Ground-state phase diagram of the Ising model on the three-layer fcc(100) film

The infinite three-layer fcc(100) film consists of the integer points (x, y, z) with x + y + z even and z = 0, 2 (type A) or 1 (type B), with metric R² = x² + y² + z². Each site has a spin σ = ±1, and H = Σ J σᵢσⱼ, counting each pair once, with couplings labelled by symmetry class.

class | R² | example | pairs per site
1 | 2 | (0,0,0) to (1,0,1), A–B | 8/3
1′ | 2 | (0,0,0) to (1,1,0), A–A | 4/3
1″ | 2 | (1,0,1) to (0,1,1), B–B | 2/3
2 | 4 | (0,0,0) to (2,0,0), A–A, Δz = 0 | 4/3

Bound the ground-state energy per site, E₀, for all real J₁, J₁′, J₁″ and J₂.

With spatial averages C = ⟨σᵢσⱼ⟩, the energy per site is E = (8/3)J₁C₁ + (4/3)J₁′C₁′ + (2/3)J₁″C₁″ + (4/3)J₂C₂. An inequality that holds in every state of a small cluster can be averaged over all the cluster's symmetry images. That makes it a linear constraint on these moments in any configuration, periodic or not. Below, a, b, c, … are the values on a cluster's sites, in order, and brackets give the classes of their pairs.

On the right triangle a (0,0,0), b (2,0,0), c (1,0,1) [ac, bc in class 1; ab in 2], ⟨(a+b−c)²⟩ = 3 − 4C₁ + 2C₂ ≥ 1, as the sum is odd, so L₁ = 1 − 2C₁ + C₂ ≥ 0.
On the equilateral triangle a (0,0,0), b (1,0,1), c (0,1,1) [ab, ac in 1; bc in 1″], (b+c−a)² ≥ 1 gives L₂ = 1 − 2C₁ + C₁″ ≥ 0.
On (0,0,0), (1,1,0), (1,0,1) [ac, bc in 1; ab in 1′], (a+b−c)² ≥ 1 gives L₃ = 1 − 2C₁ + C₁′ ≥ 0.
On (0,0,0), (2,0,0), (1,1,0) [ac, bc in 1′; ab in 2], (a+b−c)² ≥ 1 gives L₄ = 1 − 2C₁′ + C₂ ≥ 0.
On the sites of L₁, (a+b+c)² ≥ 1 gives L₅ = 1 + 2C₁ + C₂ ≥ 0.
On the sites of L₂, (a+b+c)² ≥ 1 gives L₆ = 1 + 2C₁ + C₁″ ≥ 0.
On the sites of L₃, (a+b+c)² ≥ 1 gives L₇ = 1 + 2C₁ + C₁′ ≥ 0.
On a (1,−1,0), b (0,0,0), c (2,0,0), d (1,1,0), e (1,0,1) [ae, be, ce, de in 1; ab, ac, bd, cd in 1′; ad, bc in 2], ⟨(a+b+c+d−e)²⟩ = 5 − 8C₁ + 8C₁′ + 4C₂ ≥ 1, so L₈ = 1 − 2C₁ + 2C₁′ + C₂ ≥ 0.
On the sites of L₈, ⟨(a+b+c+d+e)²⟩ = 5 + 8C₁ + 8C₁′ + 4C₂ ≥ 1, so L₉ = 1 + 2C₁ + 2C₁′ + C₂ ≥ 0.

These, with the obvious 1 − C₁″ ≥ 0 and 1 − C₂ ≥ 0, enclose a polytope with 11 vertices. As E is linear, its least value at a vertex bounds E₀ from below.

vertex | k with Lₖ = 0 | C₁ | C₁′ | C₁″ | C₂ | E
I | 1, 2, 3, 4 | 1 | 1 | 1 | 1 | (8J₁ + 4J₁′ + 2J₁″ + 4J₂)/3
II | 4, 5, 6, 7 | −1 | 1 | 1 | 1 | (4J₁′ + 2J₁″ + 4J₂ − 8J₁)/3
III | 2, 4, 6 | 0 | 1 | −1 | 1 | (4J₁′ − 2J₁″ + 4J₂)/3
IV | 1, 4, 5, 8, 9 | 0 | 0 | 1 | −1 | (2J₁″ − 4J₂)/3
V | 3, 7, 8, 9 | 0 | −1 | 1 | 1 | (2J₁″ + 4J₂ − 4J₁′)/3
VI | 2, 3, 6, 7, 8, 9 | 0 | −1 | −1 | 1 | (4J₂ − 4J₁′ − 2J₁″)/3
VII | 1, 3, 8 | 1/2 | 0 | 1 | 0 | (4J₁ + 2J₁″)/3
VIII | 1, 2, 3, 8 | 1/2 | 0 | 0 | 0 | 4J₁/3
IX | 1, 2, 4, 5, 6, 8, 9 | 0 | 0 | −1 | −1 | (−2J₁″ − 4J₂)/3
X | 5, 7, 9 | −1/2 | 0 | 1 | 0 | (2J₁″ − 4J₁)/3
XI | 5, 6, 7, 9 | −1/2 | 0 | 0 | 0 | −4J₁/3

Periodic structures realize these:
I: σ = +1 everywhere.
II: σ = −1 on type A and σ = +1 on type B.
III: σ = +1 only where 2x + z ≡ 1 mod 4 (6-site cell).
IV: σ = −1 only where x − y ≡ 0 mod 4 (6-site cell).
V: σ = −1 only where 2x + z ≡ 0 mod 4 (6-site cell).
VI: σ = −1 only where 2x + z ≡ 0, 3 mod 4 (6-site cell).
VII: σ = +1 only at (0,0,0), (0,0,2), with periods (2,2,0), (2,−2,0) (12-site cell).
VIII: σ = −1 only where y ≡ 0, 1 mod 4 (12-site cell).
IX: σ = −1 only at (0,0,0), (1,1,0), (0,1,1), (0,3,1), (0,0,2), (1,3,2), with periods (2,2,0), (2,−2,0) (12-site cell).
X: σ = −1 only at (0,0,0), (1,1,0), (0,2,0), (0,0,2), (0,2,2), (1,3,2), with periods (2,2,0), (2,−2,0) (12-site cell).
XI: σ = −1 only where 2x + y ≡ 0, 1 mod 4 (12-site cell).

As all 11 are realized, the bound is always exact. A realized vertex is a ground state wherever no adjacent vertex (in brackets) is lower, for example:
IX: 2J₁ + J₁′ + J₁″ + 2J₂ ≥ 0 (I), J₁′ + J₁″ + 2J₂ ≥ 2J₁ (II), J₁′ + 2J₂ ≥ 0 (III), J₁″ ≥ 0 (IV), 2J₂ ≥ J₁′ (VI), 2J₁ + J₁″ + 2J₂ ≥ 0 (VIII), J₁″ + 2J₂ ≥ 2J₁ (XI).
X: J₁′ + J₂ ≥ J₁ (II), J₁ ≥ J₂ (IV), J₁ + J₂ ≥ J₁′ (V), J₁″ ≤ 0 (XI).
XI: 2J₁′ + J₁″ + 2J₂ ≥ 2J₁ (II), 2J₁ + 2J₂ ≥ 2J₁′ + J₁″ (VI), 2J₁ ≥ J₁″ + 2J₂ (IX), J₁″ ≥ 0 (X).

The last table starts from the box in which each moment has its own range, and admits the Lₖ by cluster size. It counts the region's vertices and those that a structure realizes. The searches whose results were kept took 1 s.

inequalities | vertices | realized | relative volume
none | 16 | 2 | 6.62
up to 3 sites | 9 | 7 | 1.24
up to 5 sites | 11 | 11 | 1.00